Ising model on the rock-salt lattice, with J₁, J₂, W and h

The infinite rock-salt lattice consists of the integer points (x, y, z), of type A where x + y + z is even and B where it is odd, with metric R² = x² + y² + z². Each site has a spin σ = ±1, and H = Σ J σᵢσⱼ + Σ W σᵢσⱼσₖ − Σ h σᵢ, counting each pair once, with couplings labelled by symmetry class. W acts on every image of the right triangle (0,0,0), (1,0,0), (0,1,0) (6 per site).

class | R² | example | pairs per site
1 | 1 | (0,0,0) to (1,0,0), A–B | 3
2 | 2 | (0,0,0) to (1,1,0), A–A | 3

Bound the ground-state energy per site, E₀, for (J₁, J₂, W, h) = (3, 2, 1, 7), (−4, 2, 1, 8) and (3, −1, 1, 29).

With spatial averages M = ⟨σ⟩, C = ⟨σᵢσⱼ⟩ and T = ⟨σᵢσⱼσₖ⟩, the energy per site is E = 3J₁C₁ + 3J₂C₂ + 6WT − (1/2)hM_A − (1/2)hM_B. An inequality that holds in every state of a small cluster can be averaged over all the cluster's symmetry images. That makes it a linear constraint on these moments in any configuration, periodic or not. Below, a, b, c, … are the values on a cluster's sites, in order, and brackets give the classes of their pairs. Each step adds a constraint that the last optimum violates, and minimizes E again. The steps were picked from a wider search, with the final certificate known.

For (3, 2, 1, 7), E = −(7/2)M_A − (7/2)M_B + 9C₁ + 6C₂ + 6T. Term by term, E ≥ −28 at the moments (M_A, M_B, C₁, C₂, T) = (1, 1, −1, −1, −1).
On the pair a (0,0,0), b (1,0,0) [types AB; in class 1], L₁ = ⟨(1−a)(1−b)⟩ = 1 − M_A − M_B + C₁ ≥ 0. It was −2 at the last optimum; now linear programming gives E ≥ −21 at (1, −1, −1, −1, −1).
On the right triangle a (0,0,0), b (1,0,0), c (1,1,0) [types ABA; ab, bc in class 1; ac in 2], ⟨(a+b+c)²⟩ = 3 + 4C₁ + 2C₂ ≥ 1, as the sum is odd, so L₂ = 1 + 2C₁ + C₂ ≥ 0. It was −2; now E ≥ −31/2 at (1, 0, 0, −1, −1).
On (0,0,0), (1,1,0), (1,0,1) [types AAA; all pairs in class 2], (a+b+c)² ≥ 1 gives L₃ = 1 + 3C₂ ≥ 0. It was −2; now E ≥ −40/3 at (1, −1/3, −1/3, −1/3, −1).
On the tetrahedron a (0,0,0), b (1,0,0), c (1,1,0), d (1,0,1) [types ABAA; ab, bc, bd in 1; ac, ad, cd in 2], ⟨(a+b+c+d−1)²⟩ = 5 − 6M_A − 2M_B + 6C₁ + 6C₂ ≥ 1, so L₄ = 2 − 3M_A − M_B + 3C₁ + 3C₂ ≥ 0. It was −8/3, but (−1/3, 1, −1/3, −1/3, −1) still reaches −40/3.
On (0,0,0), (1,0,0), (0,1,0) [types ABB], add these lines, whose means follow the arrows:
  −(b + c) → −2M_B
  −(ab + ac) → −2C₁
  2abc → 2T
Over 2³ states the least sum is −2, so L₅ = 1 − M_B − C₁ + T ≥ 0. It was −2/3; now E ≥ −49/4 at (0, 1/2, −1/2, 0, −1).
On the square a (0,0,0), b (1,0,0), c (0,1,0), d (1,1,0) [types ABBA], add:
  −(a + d) → −2M_A
  ab + ac + bd + cd → 4C₁
  2ad → 2C₂
  abc + bcd → 2T
Over 2⁴ states the least sum is −2, so L₆ = 1 − M_A + 2C₁ + C₂ + T ≥ 0. It was −1; now E ≥ −28/3 at (−1/3, 1, −1/3, −1/3, −1/3).
On the regular tetrahedron a (0,0,0), b (1,1,0), c (1,0,1), d (0,1,1) [types AAAA; all pairs in class 2], ⟨(a+b+c+d+1)²⟩ = 5 + 8M_A + 12C₂ ≥ 1, so L₇ = 1 + 2M_A + 3C₂ ≥ 0. It was −2/3; now E ≥ −37/4 at (−1/2, 1, −1/2, 0, −1/2).
The certificate is E + 37/4 = (5/8)L₁ + (5/2)L₂ + (23/8)L₅ + (25/8)L₆ + (1/8)L₇, in which no term is negative. From above, a search of periodic cells suggests σ = −1 only at (0,0,0), (1,1,0), (1,0,1), with periods (2,0,0), (0,2,0), (0,0,2) (8-site cell). Per cell 18 of 24 and 12 of 24 pairs are antiparallel, which matches the optimum, so E₀ = −37/4.
Relative to the ordering energy (a uniformly random configuration’s energy minus this one’s), 37/4, the gap went 203%, 127%, 68%, 44%, 44%, 32%, 0.90%, 0, and dropping one constraint reopens it to 4.5% (L₂), 8.1% (L₅), 32% (L₆) or 0.90% (L₇). Dropping just L₁ costs nothing. For general couplings the multipliers are (12J₂ + 5h − 6J₁ − 36W)/8 on L₁, (6J₁ − 6J₂ + 6W − h)/2 on L₂, (6J₁ − 12J₂ + 36W − h)/8 on L₅, (12J₂ + 12W + h − 6J₁)/8 on L₆ and (12J₂ + h − 6J₁ − 12W)/8 on L₇. Varying W alone, the proof holds for 13/36 ≤ W ≤ 13/12. Above 13/12 the structure is beaten by σ = −1 on type A and σ = +1 on type B, with moments (−1, 1, −1, 1, −1).

For (−4, 2, 1, 8), E = −4M_A − 4M_B − 12C₁ + 6C₂ + 6T. With L₁ to L₇, E ≥ −20 at (1, −1, 1, −1/3, −1).
On (0,0,0), (1,1,0) [types AA; in class 2], L₈ = ⟨(1−a)(1−b)⟩ = 1 − 2M_A + C₂ ≥ 0. It was −4/3; now E ≥ −52/3 at (1/3, −1, 1, −1/3, −1).
On the sites of L₂, (a−b+c)² ≥ 1 gives L₉ = 1 − 2C₁ + C₂ ≥ 0. It was −4/3; now E ≥ −12 at (1, −1, 1, 1, −1).
On the sites of L₄, ⟨(a−b+c+d−1)²⟩ = 5 − 6M_A + 2M_B − 6C₁ + 6C₂ ≥ 1, so L₁₀ = 2 − 3M_A + M_B − 3C₁ + 3C₂ ≥ 0. It was −2; now E ≥ −112/11 at (−1/11, −4/11, 4/11, −3/11, −1).
On the sites of L₆, add:
  −(a + d) → −2M_A
  −(ab + ac + bd + cd) → −4C₁
  2ad → 2C₂
  abc + bcd → 2T
Over 2⁴ states the least sum is −2, so L₁₁ = 1 − M_A − 2C₁ + C₂ + T ≥ 0. It was −10/11; now E ≥ −28/3 at (1/3, 1, 1/3, −1/3, 1/3).
On the sites of L₇, ⟨(a+b+c+d−1)²⟩ = 5 − 8M_A + 12C₂ ≥ 1, so L₁₂ = 1 − 2M_A + 3C₂ ≥ 0. It was −2/3; now E ≥ −9 at (1/2, 1, 1/2, 0, 1/2).
The certificate is E + 9 = 3L₅ + (3/2)L₉ + 3L₁₁ + (1/2)L₁₂ + (1 − M_B). Take σ = −1 only at (0,0,0), with periods (2,0,0), (0,2,0), (0,0,2) (8-site cell). Per cell 6 of 24 and 12 of 24 pairs are antiparallel, which matches the optimum, so E₀ = −9.
Relative to the ordering energy, 9, the gap went 122%, 93%, 33%, 13%, 3.7%, 0, and dropping one constraint reopens it to 33% (L₅), 16% (L₉), 13% (L₁₁) or 3.7% (L₁₂). As T = 1/2 + (3/2)L₅ − (1/4)L₉ − (1/2)L₁₁ + (1/4)L₁₂ − (3/2)(1 − M_B), any configuration within ε of E₀ has 1/2 − (3/2)ε ≤ T ≤ 1/2 + (1/2)ε.

For (3, −1, 1, 29), E = −(29/2)M_A − (29/2)M_B + 9C₁ − 3C₂ + 6T. With L₁ to L₁₂, E ≥ −47/2 at (1, 0, 0, 1, −1).
On the tetrahedron a (0,0,0), b (1,0,0), c (0,1,0), d (0,0,1) [types ABBB], add:
  −a → −M_A
  abc + abd + acd → 3T
Over 2⁴ states the least sum is −2, so L₁₃ = 2 − M_A + 3T ≥ 0. It was −2; now E ≥ −64/3 at (1, 1/3, 1/3, 1, −1/3).
On a (0,0,0), b (1,0,0), c (0,1,0), d (1,1,0), e (0,0,1), f (1,0,1), g (1,1,1) [types ABBABAB], add:
  −4(a + d + f) → −12M_A
  −2(c + e + g) − 6b → −12M_B
  −2(ac + ae + cd + dg + ef + fg) → −12C₁
  −2(ad + af + df) → −6C₂
  6(ace + cdg + efg) + 3(abc + abe + bcd + bdg + bef + bfg) → 36T
Over 2⁷ states the least sum is −30, so L₁₄ = 5 − 2M_A − 2M_B − 2C₁ − C₂ + 6T ≥ 0. It was −4/3; now E ≥ −81/4 at (1, 1/2, 1/2, 1, 0).
The certificate is E + 81/4 = (47/4)L₁ + (9/8)L₅ + (13/16)L₁₄ + (9/8)(1 − M_A) + (35/16)(1 − C₂). Take σ = −1 only at (1,0,0), with periods (2,0,0), (0,2,0), (0,0,2) (8-site cell). Per cell 6 of 24 and 0 of 24 pairs are antiparallel, which matches the optimum, so E₀ = −81/4.
Relative to the ordering energy, 81/4, the gap went 16%, 5.3%, 0, and dropping one constraint reopens it to 76% (L₁), 1.6% (L₅) or 5.3% (L₁₄). For general couplings the multipliers are (6J₁ + h)/4 on L₁, (3h − 18J₁ − 24W)/8 on L₅, (6J₁ + 24W − h)/16 on L₁₄, (3h − 18J₁ − 24W)/8 on (1 − M_A) and (h − 6J₁ − 48J₂ − 24W)/16 on (1 − C₂). Varying h alone, the proof holds for 26 ≤ h ≤ 42. Below 26 the structure is beaten by σ = −1 on type A and σ = +1 on type B, with moments (−1, 1, −1, 1, −1). Above 42 it is beaten by σ = +1 everywhere, with moments (1, 1, 1, 1, 1).

The searches whose results were kept took 0.8 s.